Tsirelson's bound for a Bell operator with 3 + 3 observables

Hermitian operators Aᵢ on one system and Bⱼ on another all square to 1. Let E₀ be the least mean of H over all such operators and all states. Does the bound for numbers ±1 still hold?
  (a) H = A₁(B₁ + 2B₂ + 2B₃) + A₂(B₁ − 2B₂ + 2B₃) + A₃(B₁ − B₃)
  (b) H = A₁(B₁ + 3B₂ + 3B₃) + A₂(3B₁ − 2B₂ + 3B₃) + A₃(3B₁ − B₃)
  (c) H = A₁(2B₁ + B₂ + B₃) + A₂(B₁ + B₂ + B₃) + A₃(B₁ − B₃)
  (d) H = A₁(B₁ + B₂ + B₃) + A₂(B₁ − B₂ + B₃) + A₃(B₁ + B₃)

Bounds are rounded outwards (lower ones down, upper ones up). Percentages come from the rounded numbers as printed.

(a) Write H = Σ AᵢCᵢ. With numbers ±1, the best A's give −Σ|Cᵢ|, and B₁ = 1 loses nothing. The signs of the B's give Σ|Cᵢ| = 6 for +++, 6 for ++−, 6 for +−+, 6 for +−−. So classically H ≥ −6.

For operators, with braces for anticommutators,
  C₁² = 9 + 2{B₁, B₂} + 2{B₁, B₃} + 4{B₂, B₃}
  C₂² = 9 − 2{B₁, B₂} + 2{B₁, B₃} − 4{B₂, B₃}
  C₃² = 2 − {B₁, B₃}
Weights are chosen roughly in proportion to 1/√⟨Cᵢ²⟩ at a numerical minimum of ⟨H⟩. The anticommutators cancel or fit into squares: W = C₁² + C₂² + 4C₃² = 26. As ⟨AᵢCᵢ⟩² ≤ ⟨Cᵢ²⟩, Cauchy–Schwarz gives ⟨H⟩² ≤ (1 + 1 + 1/4)·26 = 117/2, and E₀ ≥ −3√26/2 ≥ −7.6486.

In a singlet, spin components along unit vectors a and b have the mean product −a·b, so an Aᵢ along Cᵢ gives minus its length. With Pauli matrices Z and X, take B₁ = Z, B₂ = (3/5)Z + (4/5)X, B₃ = (3/5)Z − (4/5)X. Then
  C₁ = (17/5)Z, of length 17/5
  C₂ = Z − (16/5)X, of length √281/5
  C₃ = (2/5)Z + (4/5)X, of length 2√5/5
and ⟨H⟩ ≤ −7.6470, which breaks the classical bound.

Hence −7.6486 ≤ E₀ ≤ −7.6470, a gap of 0.097% of the trial state's violation of the classical bound (7.647 − 6 = 1.647).

(b) The signs of the B's give Σ|Cᵢ| = 13 for +++, 7 for ++−, 11 for +−+, 11 for +−−. So classically H ≥ −13.

For operators,
  C₁² = 19 + 3{B₁, B₂} + 3{B₁, B₃} + 9{B₂, B₃}
  C₂² = 22 − 6{B₁, B₂} + 9{B₁, B₃} − 6{B₂, B₃}
  C₃² = 10 − 3{B₁, B₃}
Then W = 2C₁² + 2C₂² + 5C₃² = 132 − 6{B₁, B₂} + 9{B₁, B₃} + 6{B₂, B₃} = 154 − [(3B₁ + 2B₂ − 3B₃)²] ≤ 154. So ⟨H⟩² ≤ (1/2 + 1/2 + 1/5)·154 = 924/5, and E₀ ≥ −13.5942.

Take B₁ = Z, B₂ = X, B₃ = (4/5)Z + (3/5)X. Then
  C₁ = (17/5)Z + (24/5)X, of length √865/5
  C₂ = (27/5)Z − (1/5)X, of length √730/5
  C₃ = (11/5)Z − (3/5)X, of length √130/5
and ⟨H⟩ ≤ −13.5662, which breaks the classical bound.

Hence −13.5942 ≤ E₀ ≤ −13.5662, a gap of 4.9% of the trial state's violation of the classical bound (13.5662 − 13 = 0.5662).

(c) The signs of the B's give Σ|Cᵢ| = 7 for +++, 5 for ++−, 3 for +−+, 3 for +−−. So classically H ≥ −7.

For operators,
  C₁² = 6 + 2{B₁, B₂} + 2{B₁, B₃} + {B₂, B₃}
  C₂² = 3 + {B₁, B₂} + {B₁, B₃} + {B₂, B₃}
  C₃² = 2 − {B₁, B₃}
Then W = C₁² + C₂² + 4C₃² = 17 + 3{B₁, B₂} − {B₁, B₃} + 2{B₂, B₃} = 25 − [(B₁ − 2B₂ + B₃)² + (B₁ − B₂)²] ≤ 25. So ⟨H⟩² ≤ (1 + 1 + 1/4)·25 = 225/4, and E₀ ≥ −15/2 = −7.5.

Take B₁ = Z, B₂ = (12/13)Z + (5/13)X, B₃ = (3/5)Z + (4/5)X. Then
  C₁ = (229/65)Z + (77/65)X, of length √58370/65
  C₂ = (164/65)Z + (77/65)X, of length √1313/13
  C₃ = (2/5)Z − (4/5)X, of length 2√5/5
and ⟨H⟩ ≤ −7.3986, which breaks the classical bound.

Hence −7.5 ≤ E₀ ≤ −7.3986, a gap of 25% of the trial state's violation of the classical bound (7.3986 − 7 = 0.3986).

(d) The signs of the B's give Σ|Cᵢ| = 6 for +++, 2 for ++−, 6 for +−+, 2 for +−−. So classically H ≥ −6.

For operators,
  C₁² = 3 + {B₁, B₂} + {B₁, B₃} + {B₂, B₃}
  C₂² = 3 − {B₁, B₂} + {B₁, B₃} − {B₂, B₃}
  C₃² = 2 + {B₁, B₃}
Then W = C₁² + C₂² + C₃² = 8 + 3{B₁, B₃} = 14 − [3(B₁ − B₃)²] ≤ 14. So ⟨H⟩² ≤ (1 + 1 + 1)·14 = 42, and E₀ ≥ −√42 ≥ −6.4808.

Take B₁ = Z, B₂ = X, B₃ = Z. Then
  C₁ = 2Z + X, of length √5
  C₂ = 2Z − X, of length √5
  C₃ = 2Z, of length 2
and ⟨H⟩ = −2 − 2√5 ≤ −6.4721, which breaks the classical bound.

Hence −6.4808 ≤ E₀ ≤ −6.4721, a gap of 1.8% of the trial state's violation of the classical bound (6.4721 − 6 = 0.4721).